NH₃⁹⁺ as an irregular planar cluster: a two-sided bound from Temple's inequality, with the next level bounded by Sturmians

An electron moves around these fixed nuclei, with positions (x, y, z) in bohr:
  1: charge 7 at (0, 0, 0)
  2: charge 1 at (−0.31, −0.27, 0)
  3: charge 1 at (0.27, −0.25, 0)
  4: charge 1 at (0.04, −0.39, 0)
E is the ground-state energy. In atomic units, without the constant repulsion between the nuclei, H = −∇²/2 + V, where V is the sum over the nuclei of −(charge)/(distance from the nucleus). Write Δ for ∇².
A variational calculation with many Gaussians gives E ≈ −32.251 (computed). It guides the search, but the proof does not rely on it. The task is to bound E from both sides, without a basis set. Proved bounds are rounded outwards at each step, and the window comes from the printed bounds.

Let E₁ be the next level among states that are even in z, as the lowest one is. On these states (H − E)(H − E₁) ≥ 0, as no level lies between. For a trial state with mean ⟨H⟩ < E₁ and variance σ² = ⟨H²⟩ − ⟨H⟩², that gives
  ⟨H⟩ − σ²/(E₁ − ⟨H⟩) ≤ E ≤ ⟨H⟩ (Temple's inequality).
E₁ may be replaced by a proved lower bound that is still above ⟨H⟩, but not by a variational estimate, which is too high. So first bound E₁ from below.

Let T = (k² − ∇²)/2. By the Birman–Schwinger principle, H has as many levels below −k²/2 as −kT⁻¹V has eigenvalues above k. For one nucleus of charge Z, that operator's eigenvalues are Z/n, and its eigenfunctions are the Sturmians of shell n, which are hydrogen-like orbitals that all have the exponent k. Keep the shells n ≤ N on each nucleus, and raise its other eigenvalues to Z/(N + 1). In the inner product ⟨f|T|g⟩, that gives
  −kT⁻¹V ≤ C + F,
where the number C is the sum of Z/(N + 1) over the nuclei, and F is the sum of Z(1/n − 1/(N + 1)) times the projection on each shell that is kept. F has finite rank, so its eigenvalues are those of a small matrix of the Sturmians' overlaps. These are polynomials times exponentials, such as (1 + kR) exp(−kR) for two 1s Sturmians a distance R apart. If C plus F's second largest eigenvalue on these states is at most k, then E₁ ≥ −k²/2. Here are the smallest such k, rounded up, as shells are added:
  N | size of the matrix | C | k | F's two largest eigenvalues | −k²/2, rounded down
  1 | 4 | 5.000 | 5.65 | 3.731, 0.650 | −16.0
  2 | 16 | 3.333 | 5.23 | 5.280, 1.895 | −13.7
One more step, not shown, raises the bound by less than 5% of its distance from the computed E, so it is not kept. At k = 5.23, the condition was verified in interval arithmetic, which proves E₁ ≥ −13.7.

Terms that are alike share a coefficient, and are written as sums:
  Σ is over all the nuclei
  Σ_D is over nucleus 4
  Σ_K is over the pair (3, 4), 0.27 apart
  Σ_L is over the pair (1, 3), 0.37 apart
  Σ_M is over the pair (2, 4), 0.37 apart
  Σ_N is over the pair (1, 2), 0.41 apart
  Σ_O is over the pair (1, 4), 0.39 apart
Inside a sum, a is the electron's distance from the first nucleus and b from the second. So |∇a| = 1 and Δa = 2/a, and c = ∇a·∇b is the cosine of the angle between the directions to the two nuclei. Also r² = x² + y² + z².

Now take ψ = P, with P a combination of Slater-like functions, so that Hψ = VP − ΔP/2. The variance is the mean square of Hψ/ψ − ⟨H⟩, the deviation of the local energy. The tables of regions show where that is large, but do not steer the search. Each round scans a fixed list of functions, with exponents and constants sized from the variational calculation, skipping any that are nearly combinations of those in use. Of the candidates that do not raise ⟨H⟩ too far, it keeps the one that gives the least σ². The others shown are sampled afterwards, favouring a low σ² or ⟨H⟩ but leaving out near-ties with the one kept. These rounds are only computed, and the last state is then treated rigorously.

Using the computed E, draw an exponent at random near 0.9√(−2E), and round it. Start with equal orbitals on all the nuclei, P = Σ(exp(−7.5a)).
Then ⟨H⟩ ≈ −20.3 and σ² ≈ 970. Temple's correction is about 970/6.6 ≈ 150.

Round 1. The variance comes from these regions:
  region | probability | share of σ² | mean deviation there
  within 0.1 of nucleus 1 | 4% | 3% | −29
  within 0.1 of nucleus 2 | 3% | 29% | 60
  within 0.1 of nucleus 3 | 4% | 27% | 50
  within 0.1 of nucleus 4 | 5% | 26% | 48
  in between | 71% | 13% | −6
  over 0.3 from every nucleus | 13% | 2% | −10
Some of the candidates have these Laplacians:
  f = Σ_N((a + b) exp(−3.75a − 3.75b)), Δf = Σ_N((2/a − 7.5(a + b)/a + 2/b − 7.5(a + b)/b − 15(1 + c) + 28.125(1 + c)(a + b)) exp(−3.75a − 3.75b)).
  f = Σ_M((a² − b²) exp(−10a)), Δf = Σ_M((−60a + 20b²/a + 100a² − 100b² + 40bc) exp(−10a)).
  f = Σ_N(exp(−7.5a)/(0.5 + b)), Δf = Σ_N((−15/(a(0.5 + b)) + 56.25/(0.5 + b) − 2/(b(0.5 + b)²) + 15c/(0.5 + b)² + 2/(0.5 + b)³) exp(−7.5a)).
  f = Σ_N(exp(−6a − 1.5b)), Δf = Σ_N((−12/a − 3/b + 38.25 + 18c) exp(−6a − 1.5b)).
With the coefficients that minimize σ² for each of the 90 candidates, the results include:
  function | its coefficient | ⟨H⟩ | σ²
  Σ_N((a + b) exp(−3.75a − 3.75b)) | 70 | −23.80 | 220
  Σ_M((a² − b²) exp(−10a)) | 4.7 | −21.55 | 760
  Σ_N(exp(−7.5a)/(0.5 + b)) | 45 | −31.72 | 38.4
  Σ_N(exp(−6a − 1.5b)) | 99 | −31.26 | 58.0
Keep Σ_N(exp(−7.5a)/(0.5 + b)). Rounded, P = Σ(exp(−7.5a)) + 40 Σ_N(exp(−7.5a)/(0.5 + b)).
Then ⟨H⟩ ≈ −31.7 and σ² ≈ 38. Temple's correction is about 38/18 ≈ 2.1.

Round 2. The variance comes from these regions:
  region | probability | share of σ² | mean deviation there
  within 0.1 of nucleus 1 | 19% | 41% | 5
  within 0.1 of nucleus 2 | under 0.5% | 10% | 21
  within 0.1 of nucleus 3 | under 0.5% | 1% | −2
  within 0.1 of nucleus 4 | under 0.5% | 1% | −1
  in between | 71% | 43% | −1.0
  over 0.3 from every nucleus | 10% | 4% | −4.0
Some of the candidates have these Laplacians:
  f = Σ_L(exp(−7.5a)/(0.2 + b)), Δf = Σ_L((−15/(a(0.2 + b)) + 56.25/(0.2 + b) − 2/(b(0.2 + b)²) + 15c/(0.2 + b)² + 2/(0.2 + b)³) exp(−7.5a)).
  f = Σ_L(exp(−6a − 1.5b)), Δf = Σ_L((−12/a − 3/b + 38.25 + 18c) exp(−6a − 1.5b)).
  f = Σ_N(ab exp(−5a − 5b)), Δf = Σ_N((2a/b + 2b/a − 10a(2 + c) − 10b(2 + c) + 2c + 50ab(1 + c)) exp(−5a − 5b)).
  f = exp(−7.5√(0.1 + r²)), Δf = (56.25r²/(0.1 + r²) + 7.5r²/((0.1 + r²)√(0.1 + r²)) − 22.5/√(0.1 + r²)) exp(−7.5√(0.1 + r²)).
  f = x² exp(−10√(0.1 + r²)), Δf = (2 + 100r²x²/(0.1 + r²) + 10r²x²/((0.1 + r²)√(0.1 + r²)) − 70x²/√(0.1 + r²)) exp(−10√(0.1 + r²)).
  f = y² exp(−10√(0.03 + r²)), Δf = (2 + 100r²y²/(0.03 + r²) + 10r²y²/((0.03 + r²)√(0.03 + r²)) − 70y²/√(0.03 + r²)) exp(−10√(0.03 + r²)).
With the coefficients that minimize σ² for each of the 89 candidates, the results include:
  function | its coefficient | ⟨H⟩ | σ²
  Σ_L(exp(−7.5a)/(0.2 + b)) | 11 | −31.91 | 30.3
  Σ_L(exp(−6a − 1.5b)) | 90 | −32.17 | 6.38
  Σ_N(ab exp(−5a − 5b)) | 260 | −31.74 | 19.6
  exp(−7.5√(0.1 + r²)) | 61 | −31.99 | 15.3
  x² exp(−10√(0.1 + r²)) | 470 | −31.75 | 37.2
  y² exp(−10√(0.03 + r²)) | 360 | −31.79 | 34.6
Keep Σ_L(exp(−6a − 1.5b)). Rounded, P = Σ(exp(−7.5a)) + 80 Σ_N(exp(−7.5a)/(0.5 + b)) + 90 Σ_L(exp(−6a − 1.5b)).
Then ⟨H⟩ ≈ −32.17 and σ² ≈ 6.4. Temple's correction is about 6.4/18 ≈ 0.36.

Round 3. The variance comes from these regions:
  region | probability | share of σ² | mean deviation there
  within 0.1 of nucleus 1 | 17% | 24% | 0.2
  within 0.1 of nucleus 2 | under 0.5% | 6% | 8
  within 0.1 of nucleus 3 | 1% | 3% | 5
  within 0.1 of nucleus 4 | under 0.5% | 4% | −8
  in between | 71% | 59% | 0.1
  over 0.3 from every nucleus | 11% | 4% | −1.4
Some of the candidates have these Laplacians:
  f = Σ_D(a² exp(−7.5a)), Δf = Σ_D((6 − 45a + 56.25a²) exp(−7.5a)).
  f = Σ_L((a − b) exp(−7.5a)), Δf = Σ_L((2/a − 2/b − 30 + 15b/a + 56.25a − 56.25b + 15c) exp(−7.5a)).
  f = Σ_L(a exp(−7.5b)), Δf = Σ_L((2/a − 15a/b + 56.25a − 15c) exp(−7.5b)).
  f = Σ_K(exp(−1.5a − 6b)), Δf = Σ_K((−3/a − 12/b + 38.25 + 18c) exp(−1.5a − 6b)).
With the coefficients that minimize σ² for each of the 88 candidates, the results include:
  function | its coefficient | ⟨H⟩ | σ²
  Σ_D(a² exp(−7.5a)) | no gain (meaning under about 1%)
  Σ_L((a − b) exp(−7.5a)) | −64 | −32.209 | 2.77
  Σ_L(a exp(−7.5b)) | −1.8 | −32.172 | 6.30
  Σ_K(exp(−1.5a − 6b)) | −130 | −32.175 | 5.63
Keep Σ_L((a − b) exp(−7.5a)). Rounded, P = Σ(exp(−7.5a)) + 40 Σ_N(exp(−7.5a)/(0.5 + b)) + 140 Σ_L(exp(−6a − 1.5b)) − 60 Σ_L((a − b) exp(−7.5a)).
Then ⟨H⟩ ≈ −32.21 and σ² ≈ 2.8. Temple's correction is about 2.8/19 ≈ 0.15.

Round 4. The variance comes from these regions:
  region | probability | share of σ² | mean deviation there
  within 0.1 of nucleus 1 | 17% | 15% | 0.5
  within 0.1 of nucleus 2 | under 0.5% | 1% | 0.8
  within 0.1 of nucleus 3 | 1% | 17% | 7
  within 0.1 of nucleus 4 | under 0.5% | 9% | −8
  in between | 70% | 55% | −0.1
  over 0.3 from every nucleus | 12% | 3% | −0.3
Some of the candidates have these Laplacians:
  f = z² exp(−10√(0.03 + r²)), Δf = (2 + 100r²z²/(0.03 + r²) + 10r²z²/((0.03 + r²)√(0.03 + r²)) − 70z²/√(0.03 + r²)) exp(−10√(0.03 + r²)).
  f = Σ_O(exp(−6a − 1.5b)), Δf = Σ_O((−12/a − 3/b + 38.25 + 18c) exp(−6a − 1.5b)).
  f = Σ_M((b² − a²) exp(−20b)), Δf = Σ_M((40a²/b − 120b − 400a² + 80ac + 400b²) exp(−20b)).
  f = Σ_L(ab exp(−5a − 5b)), Δf = Σ_L((2a/b + 2b/a − 10a(2 + c) − 10b(2 + c) + 2c + 50ab(1 + c)) exp(−5a − 5b)).
  f = Σ_L(exp(−5a − 5b)), Δf = Σ_L((−10/a − 10/b + 50 + 50c) exp(−5a − 5b)).
  f = Σ_K(exp(−7.5b)/(0.2 + a)), Δf = Σ_K((−15/(b(0.2 + a)) + 56.25/(0.2 + a) − 2/(a(0.2 + a)²) + 15c/(0.2 + a)² + 2/(0.2 + a)³) exp(−7.5b)).
With the coefficients that minimize σ² for each of the 87 candidates, the results include:
  function | its coefficient | ⟨H⟩ | σ²
  z² exp(−10√(0.03 + r²)) | 190 | −32.213 | 2.60
  Σ_O(exp(−6a − 1.5b)) | 68 | −32.234 | 1.12
  Σ_M((b² − a²) exp(−20b)) | −5.4 | −32.208 | 2.68
  Σ_L(ab exp(−5a − 5b)) | 180 | −32.214 | 1.95
  Σ_L(exp(−5a − 5b)) | −17 | −32.229 | 1.18
  Σ_K(exp(−7.5b)/(0.2 + a)) | 5.6 | −32.211 | 2.42
Keep Σ_O(exp(−6a − 1.5b)). Rounded, P = Σ(exp(−7.5a)) + 20 Σ_N(exp(−7.5a)/(0.5 + b)) + 120 Σ_L(exp(−6a − 1.5b)) − 95 Σ_L((a − b) exp(−7.5a)) + 70 Σ_O(exp(−6a − 1.5b)).
Then ⟨H⟩ ≈ −32.235 and σ² ≈ 1.1. Temple's correction is about 1.1/19 ≈ 0.058.

Round 5. The variance comes from these regions:
  region | probability | share of σ² | mean deviation there
  within 0.1 of nucleus 1 | 17% | 32% | 0.1
  within 0.1 of nucleus 2 | under 0.5% | 2% | −3.5
  within 0.1 of nucleus 3 | 1% | 4% | 2.6
  within 0.1 of nucleus 4 | under 0.5% | 1% | 0.7
  in between | 70% | 59% | −0.1
  over 0.3 from every nucleus | 12% | 2% | 0.08
Some of the candidates have these Laplacians:
  f = Σ_D(exp(−7.5a)/(0.5 + a)), Δf = Σ_D((−15/(a(0.5 + a)) + 56.25/(0.5 + a) − 2/(a(0.5 + a)²) + 15/(0.5 + a)² + 2/(0.5 + a)³) exp(−7.5a)).
  f = Σ_L(b exp(−7.5a)), Δf = Σ_L((2/b − 15b/a + 56.25b − 15c) exp(−7.5a)).
  f = y exp(−10√(0.03 + r²)), Δf = (100r²y/(0.03 + r²) + 10r²y/((0.03 + r²)√(0.03 + r²)) − 50y/√(0.03 + r²)) exp(−10√(0.03 + r²)).
  f = Σ_M(exp(−7.5b)/(0.2 + a)), Δf = Σ_M((−15/(b(0.2 + a)) + 56.25/(0.2 + a) − 2/(a(0.2 + a)²) + 15c/(0.2 + a)² + 2/(0.2 + a)³) exp(−7.5b)).
  f = Σ_D(a exp(−7.5a)), Δf = Σ_D((2/a − 30 + 56.25a) exp(−7.5a)).
With the coefficients that minimize σ² for each of the 86 candidates, the results include:
  function | its coefficient | ⟨H⟩ | σ²
  Σ_D(exp(−7.5a)/(0.5 + a)) | no gain
  Σ_L(b exp(−7.5a)) | 27 | −32.241 | 0.715
  y exp(−10√(0.03 + r²)) | 130 | −32.243 | 0.693
  Σ_M(exp(−7.5b)/(0.2 + a)) | no gain
  Σ_D(a exp(−7.5a)) | no gain
  Σ_L(exp(−5a − 5b)) | −13 | −32.240 | 0.657
Keep Σ_L(exp(−5a − 5b)). Rounded, P = Σ(exp(−7.5a)) + 10 Σ_N(exp(−7.5a)/(0.5 + b)) + 86 Σ_L(exp(−6a − 1.5b)) − 52 Σ_L((a − b) exp(−7.5a)) + 27 Σ_O(exp(−6a − 1.5b)) − 13 Σ_L(exp(−5a − 5b)).
Then ⟨H⟩ ≈ −32.239 and σ² ≈ 0.66. Temple's correction is about 0.66/19 ≈ 0.035.
One more round still finds a gain, but only five rounds were planned, so stop here.

For the last state kept, integration with interval arithmetic on boxes, with separate bounds at the nuclei and far away, gives −32.2428 ≤ ⟨H⟩ ≤ −32.2362 and σ² ≤ 0.665. Temple's correction is at most 0.665/18.5 ≤ 0.0360, which proves −32.2788 ≤ E ≤ −32.2362, a window of 0.043.